Two electrons in Li₂He₂⁸⁺, with neighbouring nuclei 0.4 bohr apart

Nuclei of charges 3, 2, 3 and 2 are fixed in order round a rhombus of side 0.4 bohr, starting at a 120° corner. In atomic units and in the continuum, an electron has h = −∇²/2 − Σ Zₖ/rₖ. Bound the lowest level E of H = h₁ + h₂ + 1/r₁₂.

Final and intermediate bounds are rounded outwards (lower ones down, upper ones up). Gaps come from the printed bounds.

1. The united atom. Sharing the kinetic energy and the repulsion as 3/10, 1/5, 3/10, 1/5 makes H an average of ions of charge 10. Their bare ground state has ⟨r₁₂⟩ = 7/32, so Bazley's projection gives E ≥ −100 + min(32/7, 75/2) = −668/7 ≥ −95.43.

2. The two lowest levels e₁ and e₂ of h. With K = (κ² − ∇²)/2, each 1/rₖ is K/κ on e^(−κrₖ) and at most K/(2κ) on its K-orthogonal complement (Coulomb Sturmians). In K's inner product their normalized overlap is S = (1 + κd)e^(−κd) at distance d. So h's nth level is at least −κ²/2 if Σ Zₖ + λₙ ≤ 2κ, where λₙ is the nth largest eigenvalue of SₖₗZₗ.
At κ = 7.13, S is at most 0.2224 (d = 0.4) and 0.0426 (d = 0.4√3), and λ₁ is at most the largest row sum with the weights 1, 0.62, 1, 0.62:
nuclei 1 and 3: 3 + 5.48·0.2224 ≤ 4.219
nuclei 2 and 4: 2 + (6·0.2224 + 1.24·0.0426)/0.62 ≤ 4.238
As 10 + 4.238 ≤ 2·7.13, e₁ ≥ −7.13²/2 ≥ −25.42.
At κ = 6.05, S, rounded up by less than 0.001, is 0.305 and 0.079, and by interlacing λ₂ is at most the largest absolute row sum after subtracting 0.304 from every S:
nuclei 1 and 3: 3·0.696 + 7·0.001 = 2.095
nuclei 2 and 4: 2·0.696 + 6·0.001 + 2·0.226 = 1.85
As 10 + 2.095 ≤ 2·6.05, e₂ ≥ −18.31. Without repulsion, E ≥ −2·25.42 = −50.84.

3. Projecting on the unknown orbital. With Δ = e₂ − e₁, the dipole sum rule limits each coordinate's variance in h's ground state to 1/(2Δ), so ⟨r₁₂⟩ ≤ √(3/Δ) for two electrons in it. Bazley's bound 2e₁ + min(√(Δ/3), Δ) rises with both levels, so their lower bounds may stand in.
E ≥ −2·25.42 + min(√(7.11/3), 7.11) ≥ −49.31.

4. A trial state. Put both electrons in (1 + s)e^(−s) at the centre of charge, with s = 6r. Its kinetic energy is (3/14)·6², its self-repulsion is (5373/12544)·6, and its potential is 6·v(s), with v = 1/s − (1/s + 19/14 + 5s/7 + s²/7)e^(−2s).
Charge 6 at distance 0.2: s = 1.2 and v ≥ 0.53819.
Charge 4 at distance 0.4√(3/4): s ≤ 2.0785 and v ≥ 0.41943.
So E ≤ (3/7)·6² − 12·(6·0.53819 + 4·0.41943) + (5373/12544)·6 ≤ −40.88.

Result: −49.31 ≤ E ≤ −40.88. Relative to the trial state's total binding, 40.88, the gaps are 133% (united atom), 24.4% (no repulsion) and 20.6% (sum rule). A Gaussian basis gives e₁ ≈ −22.47 and e₂ ≈ −12.37 (uncertified), with which step 3 would give −43.11.